Ising model on the square-kagome lattice, with J₁, J₂, J₄, J₆ and h

The infinite square-kagome lattice has sites (−1,−1), (1,−1), (−1,1), (1,1) of type A and (3,0), (0,3) of type B, repeated with periods (6,0) and (0,6), with metric R² = x² + y². Each site has a spin σ = ±1, and H = Σ J σᵢσⱼ − Σ h σᵢ, counting each pair once, with couplings labelled by symmetry class.

class | R² | example | pairs per site
1 | 4 | (−1,1) to (1,1), A–A | 2/3
2 | 5 | (1,1) to (3,0), A–B | 4/3
4 | 16 | (1,1) to (5,1), A–A | 2/3
6 | 18 | (3,0) to (0,3), B–B | 2/3

Bound the ground-state energy per site, E₀, for (J₁, J₂, J₄, J₆, h) = (3, 1, −1, 1, 1), (−3, 3, 1, −1, 1), (−5, 1, 5, −4, 2), (−12, 8, 5, 4, 4), (3, 2, −1, 1, 6) and (12, 12, 3, 5, 25).

With spatial averages M = ⟨σ⟩ and C = ⟨σᵢσⱼ⟩, the energy per site is E = (2/3)J₁C₁ + (4/3)J₂C₂ + (2/3)J₄C₄ + (2/3)J₆C₆ − (2/3)hM_A − (1/3)hM_B. An inequality that holds in every state of a small cluster can be averaged over all the cluster's symmetry images. That makes it a linear constraint on these moments in any configuration, periodic or not. Below, a, b, c, … are the values on a cluster's sites, in order, and brackets give the classes of their pairs. Each step adds a constraint that the last optimum violates, and minimizes E again. The steps were picked from a wider search, with the final certificate known.

For (3, 1, −1, 1, 1), E = −(2/3)M_A − (1/3)M_B + 2C₁ + (4/3)C₂ − (2/3)C₄ + (2/3)C₆. Term by term, E ≥ −17/3 at the moments (M_A, M_B, C₁, C₂, C₄, C₆) = (1, 1, −1, −1, 1, −1).
On the pair a (−1,1), b (1,1) [types AA; in class 1], L₁ = ⟨(1−a)(1−b)⟩ = 1 − 2M_A + C₁ ≥ 0. It was −2 at the last optimum; now linear programming gives E ≥ −5 at (0, 1, −1, −1, 1, −1).
On (3,0), (0,3) [types BB; in class 6], L₂ = ⟨(1−a)(1−b)⟩ = 1 − 2M_B + C₆ ≥ 0. It was −2; now E ≥ −14/3 at (0, 0, −1, −1, 1, −1).
On the triangle a (1,−1), b (3,0), c (1,1) [types ABA; ac in class 1; ab, bc in 2], ⟨(a+b+c)²⟩ = 3 + 2C₁ + 4C₂ ≥ 1, as the sum is odd, so L₃ = 1 + C₁ + 2C₂ ≥ 0. It was −2; now E ≥ −10/3 at (0, 0, −1, 0, 1, −1).
The certificate is E + 10/3 = (1/3)L₁ + (1/6)L₂ + (2/3)L₃ + (1 + C₁) + (2/3)(1 − C₄) + (1/2)(1 + C₆), in which no term is negative. From above, a search of periodic cells suggests σ = −1 only at (−1,−1), (−3,0), (3,0), (1,1), (5,1), (1,5), with periods (6,6), (6,−6) (12-site cell). Per cell 8 of 8, 8 of 16, 0 of 8 and 8 of 8 pairs are antiparallel, which matches the optimum, so E₀ = −10/3.
Relative to the ordering energy (a uniformly random configuration’s energy minus this one’s), 10/3, the gap went 70%, 50%, 40%, 0, and dropping one constraint reopens it to 20% (L₁), 10% (L₂) or 40% (L₃). For general couplings the multipliers are h/3 on L₁, h/6 on L₂, 2J₂/3 on L₃, (2J₁ − 2J₂ − h)/3 on (1 + C₁), −2J₄/3 on (1 − C₄) and (4J₆ − h)/6 on (1 + C₆). Varying J₆ alone, the proof holds for J₆ ≥ 1/4. Below 1/4 the structure is beaten by σ = −1 only where x + y ≡ 0 mod 4 (12-site cell), with moments (0, 1, −1, 0, 1, 1).

For (−3, 3, 1, −1, 1), E = −(2/3)M_A − (1/3)M_B − 2C₁ + 4C₂ + (2/3)C₄ − (2/3)C₆. With L₁ to L₃, E ≥ −25/3 at (1, 1, 1, −1, −1, 1).
On (3,0), (1,1) [types BA; in class 2], L₄ = ⟨(1−a)(1−b)⟩ = 1 − M_A − M_B + C₂ ≥ 0. It was −2; now E ≥ −23/3 at (1, −1, 1, −1, −1, 1).
On (1,1), (5,1) [types AA; in class 4], L₅ = ⟨(1−a)(1−b)⟩ = 1 − 2M_A + C₄ ≥ 0. It was −2; now E ≥ −22/3 at (0, 0, 1, −1, −1, 1).
On (3,0), (1,1), (5,1) [types BAA; ab, ac in 2; bc in 4], (a+b+c)² ≥ 1 gives L₆ = 1 + 2C₂ + C₄ ≥ 0. It was −2; now E ≥ −19/3 at (1, −1, 1, −1, 1, 1).
The certificate is E + 19/3 = (1/3)L₄ + (1/6)L₅ + (1/2)L₆ + 2(1 − C₁) + (8/3)(1 + C₂) + (2/3)(1 − C₆). Take σ = +1 on type A and σ = −1 on type B. Per cell 0 of 4, 8 of 8, 0 of 4 and 0 of 4 pairs are antiparallel, which matches the optimum, so E₀ = −19/3.
Relative to the ordering energy, 19/3, the gap went 32%, 21%, 16%, 0, and dropping one constraint reopens it to 11% (L₄) or 16% (L₆). Dropping just L₅ costs nothing. As M_A = 1 − (1/2)L₅ + (1/2)L₆ − (1 + C₂), and M_A ≤ 1 always, any configuration within ε of E₀ has 1 − 3ε ≤ M_A ≤ 1.

For (−5, 1, 5, −4, 2), E = −(4/3)M_A − (2/3)M_B − (10/3)C₁ + (4/3)C₂ + (10/3)C₄ − (8/3)C₆. With L₁ to L₆, E ≥ −10 at (0, 1, 1, 0, −1, 1).
The certificate is E + 10 = (2/3)L₄ + (1/3)L₅ + (1/3)L₆ + (10/3)(1 − C₁) + (8/3)(1 + C₄) + (8/3)(1 − C₆). Take σ = −1 only where x + y ≡ 0, 2, 10 mod 12 (12-site cell). Per cell 0 of 8, 8 of 16, 8 of 8 and 0 of 8 pairs are antiparallel, which matches the optimum, so E₀ = −10.
Relative to the ordering energy, 10, dropping one constraint reopens the gap to 6.7% (L₅) or 6.7% (L₆). Dropping just L₄ costs nothing. The simpler choice of σ = +1 on type A and σ = −1 on type B has moments (1, −1, 1, −1, 1, 1), so the certificate's nonzero term is 1 + C₄ = 2, and it lies (8/3)·2 = 16/3 above the lower bound.

For (−12, 8, 5, 4, 4), E = −(8/3)M_A − (4/3)M_B − 8C₁ + (32/3)C₂ + (10/3)C₄ + (8/3)C₆. With L₁ to L₆, E ≥ −58/3 at (1, −1, 1, −1, 1, −1).
On (3,0), (1,1), (0,3) [types BAB; ab, bc in 2; ac in 6], (a+b+c)² ≥ 1 gives L₇ = 1 + 2C₂ + C₆ ≥ 0. It was −2; now E ≥ −134/9 at (1/3, 1/3, 1, −1/3, −1/3, −1/3).
On a (3,0), b (1,1), c (5,1), d (0,3), e (1,5), f (5,5) [types BAABAA], add these lines, whose means follow the arrows:
  f − 3(c + e) − 7b → −12M_A
  −6(a + d) → −12M_B
  6(ab + bd) + 2(ac + de) → 16C₂
  3(bc + be) + cf + ef → 8C₄
  6ad → 6C₆
  2(ae + cd) − 2(af + df) → 0, in a further class 8, with R² = 29
  ce − bf → 0, in a further class 9, with R² = 32
Over 2⁶ states the least sum is −14, so L₈ = 7 − 6M_A − 6M_B + 8C₂ + 4C₄ + 3C₆ ≥ 0. It was −2; now E ≥ −44/3 at (1/2, 0, 1, −1/2, 0, 0).
The certificate is E + 44/3 = (2/3)L₄ + (2/3)L₅ + (20/9)L₆ + (7/3)L₇ + (1/9)L₈ + 8(1 − C₁). Take σ = −1 only at (6,−3), (−1,−1), (1,−1), (−1,1), (1,1), (6,3), (−3,6), (3,6), with periods (12,0), (0,12) (24-site cell). Per cell 0 of 16, 24 of 32, 8 of 16 and 8 of 16 pairs are antiparallel, which matches the optimum, so E₀ = −44/3.
Relative to the ordering energy, 44/3, the gap went 32%, 1.5%, 0, and dropping one constraint reopens it to 4.5% (L₄), 4.5% (L₅), 29% (L₆), 32% (L₇) or 1.5% (L₈). For general couplings the multipliers are (2J₂ − 2J₄ − 2J₆ + h)/3 on L₄, h/6 on L₅, (8J₂ + 4J₄ − 8J₆ − 3h)/18 on L₆, (J₂ − J₄ + J₆)/3 on L₇, (J₄ + J₆ − J₂)/9 on L₈ and −2J₁/3 on (1 − C₁). Varying h alone, the proof holds for 2 ≤ h ≤ 52/3. Below 2 the structure is beaten by σ = −1 only at (−1,−1), (1,−1), (−3,0), (3,0), (−1,1), (1,1), with periods (6,6), (6,−6) (12-site cell), with moments (0, 0, 1, 0, −1, −1).

For (3, 2, −1, 1, 6), E = −4M_A − 2M_B + 2C₁ + (8/3)C₂ − (2/3)C₄ + (2/3)C₆. With L₁ to L₈, E ≥ −40/9 at (1/3, 1/3, −1/3, −1/3, 1, −1/3).
On (0,−3), (−3,0), (1,1) [types BBA; ac, bc in a further class 5, with R² = 17; ab in 6], (a+b−c)² ≥ 1 gives 1 + C₆ − 2C₅ ≥ 0. On a (3,0), b (−1,1), c (1,1), d (0,3) [types BAAB; bc in 1; ac, bd, cd in 2; ab in 5; ad in 6], ⟨(a+b+c+d−1)²⟩ = 5 − 4M_A − 4M_B + 2C₁ + 6C₂ + 2C₆ + 2C₅ ≥ 1, so 2 − 2M_A − 2M_B + C₁ + 3C₂ + C₆ + C₅ ≥ 0. Adding these two with weights 1 and 2 cancels C₅ and leaves L₉ = 5 − 4M_A − 4M_B + 2C₁ + 6C₂ + 3C₆ ≥ 0. It was −4/3; now E ≥ −64/15 at (1/5, 3/5, −3/5, −1/5, 1, 1/5).
On a (−1,−1), b (1,−1), c (3,0), d (−1,1), e (1,1), f (0,3) [types AABAAB], add:
  a − 2(b + d) − 3e → −6M_A
  −3(c + f) → −6M_B
  be + de → 2C₁
  2(ce + ef) + bc + df → 6C₂
  2cf → 2C₆
  bd − ae → 0, in a further class 3, with R² = 8
  bf + cd − (ac + af) → 0, in class 5
Over 2⁶ states the least sum is −6, so L₁₀ = 3 − 3M_A − 3M_B + C₁ + 3C₂ + C₆ ≥ 0. It was −2/5; now E ≥ −4 at (1/2, 0, 0, −1/2, 1, 0).
The certificate is E + 4 = L₁ + (1/3)L₃ + (2/3)L₁₀ + (2/3)(1 − C₄). Take σ = −1 only where x + y ≡ 0 mod 4 (12-site cell). Per cell 8 of 8, 8 of 16, 0 of 8 and 0 of 8 pairs are antiparallel, and the moments are (0, 1, −1, 0, 1, 1), so E₀ = −4.
Relative to the ordering energy, 4, the gap went 11%, 6.7%, 0, and dropping one constraint reopens it to 50% (L₁), 17% (L₃) or 6.7% (L₁₀). The simpler choice of σ = −1 only where y ≡ 0 mod 2 (6-site cell) has moments (1, 0, 1, 0, 1, −1), so the certificate's nonzero term is L₃ = 2, and it lies (1/3)·2 = 2/3 above the lower bound.

For (12, 12, 3, 5, 25), E = −(50/3)M_A − (25/3)M_B + 8C₁ + 16C₂ + 2C₄ + (10/3)C₆. With L₁ to L₁₀, E ≥ −49/3 at (1/2, 0, 0, −1/2, 0, 0).
The certificate is E + 49/3 = (25/6)L₁ + (8/3)L₃ + 3L₄ + (1/12)L₇ + (1/2)L₈ + (7/12)L₉. Take σ = −1 only where x + y ≡ 2, 4, 9 mod 12 (12-site cell). Per cell 4 of 8, 12 of 16, 4 of 8 and 4 of 8 pairs are antiparallel, which matches the optimum, so E₀ = −49/3.
Relative to the ordering energy, 49/3, dropping one constraint reopens the gap to 22% (L₁), 14% (L₃) or 1.4% (L₄). Dropping just L₇, L₈ or L₉ costs nothing. As C₆ = −(1/2)L₃ − L₄ + (1/4)L₇ + (1/4)L₉, any configuration within ε of E₀ has −(1/3)ε ≤ C₆ ≤ 3ε.

The searches whose results were kept took 0.6 s.